Density-matrix conditions for a C₁₂H₁₀ anion with one square and one pentagon in the Hubbard model

The neutral parent is C₁₂H₁₀, with the SMILES [CH2]C(=C)C1=C([CH2])C2=C(C=C2)C1=C. Its 12 carbons, numbered in that order, have one π orbital each, and the 13 bonds are 1–2–3, 4–5–6, 7–8–9–10, 11–12, 2–4, 4–11, 5–7, 7–10 and 8–11. The Hamiltonian is H = −t Σ hᵢⱼ + U Σ nᵢ↑nᵢ↓, where hᵢⱼ = Σσ (c†ᵢσ cⱼσ + h.c.) hops along a bond. Here t = 1 and U = 4, so energies are in units of t.

We bound E₀, the lowest energy of this finite lattice model with 13 π electrons and any spin, by minimizing ⟨H⟩ under conditions that every two-electron density matrix obeys. The dual solutions are verified in interval arithmetic.

Bounds are rounded outwards (lower ones down, upper ones up). Gaps, gains and their percentages come from the printed numbers.

The Hückel levels are −2.538, −1.835, −1.303, −1.205, 0 (four times), 1, 1.376, 2.201 and 2.303, so 13 free electrons leave an open shell, with five in the four orbitals at 0. The best determinant found gives E₀ ≤ −2.737 and a Lanczos vector of spin 1/2 over 731,808 determinants gives E₀ ≤ −3.941, a correlation energy of 1.204.

Averaged over spin rotations and the four permutations of the atoms that preserve H, the one- and two-electron density matrices have 2085 distinct entries, which fix ⟨H⟩ and are tied by ⟨Σnᵢ⟩ = 13 and ⟨c†c(Σnᵢ − 13)⟩ = 0. Condition D asks for ⟨A†A⟩ ≥ 0 for every combination A of products cc, which gives blocks of 78 singlet and 66 triplet pairs. Alone, it lets all 78 electron pairs take the ground state of two electrons with the one-body terms divided by 12. That energy is at least −0.3846 for a singlet and −0.3645 for a triplet, so E₀ ≥ 78×(−0.3846) = −29.9988. This puts 11.02 electrons in one orbital.

Q does the same for c†c†, and G for c†c less a constant, with 144 charge and 144 spin operators. T1 and T2 ask for ⟨A†A + AA†⟩ ≥ 0 with A made of ccc or of c†cc, in which three-electron terms cancel. Here their terms lie on at most two atoms or on one of the 20 connected triples. Symmetry splits the blocks further.

conditions | largest block | seconds | E₀ ≥ | gap/correlation energy
DQ | 39 | 7.6 | −7.067 | 260%
DG | 66 | 19 | −5.204 | 105%
DQG | 66 | 21 | −4.775 | 69%
DQG + T1 | 79 | 25 | −4.579 | 53%
DQG + T2 terms within a bond | 66 | 21 | −4.775 | 69%
DQG + T2 terms on any two atoms | 184 | 31 | −4.612 | 56%
DQG + T1 + T2 | 244 | 57 | −4.391 | 37%

The optima found violate the missing conditions by these lowest eigenvalues, for A with a unit vector of coefficients over distinct products of spin orbitals.

optimum | Q (singlet, triplet) | G (charge, spin) | T1 (spin ½, 3/2) | T2 (spin ½, 3/2)
D | −5.1, −5.1 | −19, −61 | −4.3, −3.5 | −31, −29
DQ | imposed | −0.53, −0.53 | −0.10, −0.052 | −0.56, −0.56
DG | −0.14, −0.030 | imposed | −0.11, −0.020 | −0.12, −0.046
DQG | imposed | imposed | −0.041, −0.020 | −0.042, −0.034
DQG + T1 | imposed | imposed | imposed | −0.027, −0.028

A most violated T2 operator at the DQG optimum has 3%, 84% and 13% of its weight on one, two and three atoms. Of the 0.384 that T1 and T2 gain together, T1 alone brings 51% and T2 within bonds 0%. Taking one block out of DQG lowers its unrounded bound by 0.425 for G's spin block, 0.391 for Q's singlets, 0.140 for D's singlets, 0.091 for G's charge block and 0.005 for Q's triplets, and by under 0.001 for D's triplets. Some of the uncertified optimal moments compare with the symmetry-averaged trial state's as follows.

moment | DQ | DQG | all five | trial state
⟨n₁⟩ | 1.066 | 1.059 | 1.046 | 1.049
⟨n₂⟩ | 1.074 | 1.078 | 1.066 | 1.076
⟨n₄⟩ | 1.109 | 1.120 | 1.147 | 1.252
⟨n₅⟩ | 1.082 | 1.093 | 1.103 | 1.117
⟨n₆⟩ | 1.075 | 1.066 | 1.071 | 1.076
⟨n₁↑n₁↓⟩ | 0.082 | 0.091 | 0.088 | 0.092
⟨n₂↑n₂↓⟩ | 0.113 | 0.163 | 0.169 | 0.180
⟨n₄↑n₄↓⟩ | 0.125 | 0.178 | 0.218 | 0.321
⟨n₅↑n₅↓⟩ | 0.116 | 0.174 | 0.196 | 0.216
⟨n₆↑n₆↓⟩ | 0.091 | 0.099 | 0.108 | 0.117
⟨h₁₂⟩ | 1.102 | 0.957 | 0.962 | 0.973
⟨h₂₄⟩ | 0.765 | 0.819 | 0.841 | 0.779
⟨h₄₅⟩ | 0.834 | 0.839 | 0.883 | 0.924
⟨h₅₆⟩ | 1.203 | 1.009 | 1.005 | 1.002
⟨h₅₇⟩ | 0.848 | 0.867 | 0.888 | 0.817
⟨S₁·S₂⟩ | −0.764 | −0.329 | −0.304 | −0.298
⟨S₂·S₄⟩ | −0.331 | −0.172 | −0.167 | −0.098
⟨S₄·S₅⟩ | −0.400 | −0.167 | −0.170 | −0.143
⟨S₅·S₆⟩ | −0.856 | −0.353 | −0.314 | −0.289
natural occupation 6 | 1.311 | 1.217 | 1.233 | 1.115
natural occupation 7 | 1.186 | 1.195 | 1.142 | 1.000
natural occupation 8 | 1.122 | 1.100 | 1.041 | 0.907

As U varies, the first three rungs give these lower bounds.

U | best determinant | trial spin | E₀ ≤ | DQ | DG | DQG | last gap/correlation energy
−4 | −30.681 | 1/2 | −31.897 | −224.967 | −33.400 | −33.295 | 115%
1 | −10.579 | 1/2 | −10.743 | −11.465 | −10.982 | −10.866 | 75%
2 | −7.604 | 1/2 | −8.152 | −9.807 | −8.710 | −8.508 | 65%
4 | −2.737 | 1/2 | −3.941 | −7.067 | −5.204 | −4.775 | 69%
8 | 3.755 | 1/2 | 2.285 | −2.383 | −0.450 | 0.770 | 103%
16 | 12.869 | 1/2 | 11.840 | 6.127 | 5.928 | 9.712 | 207%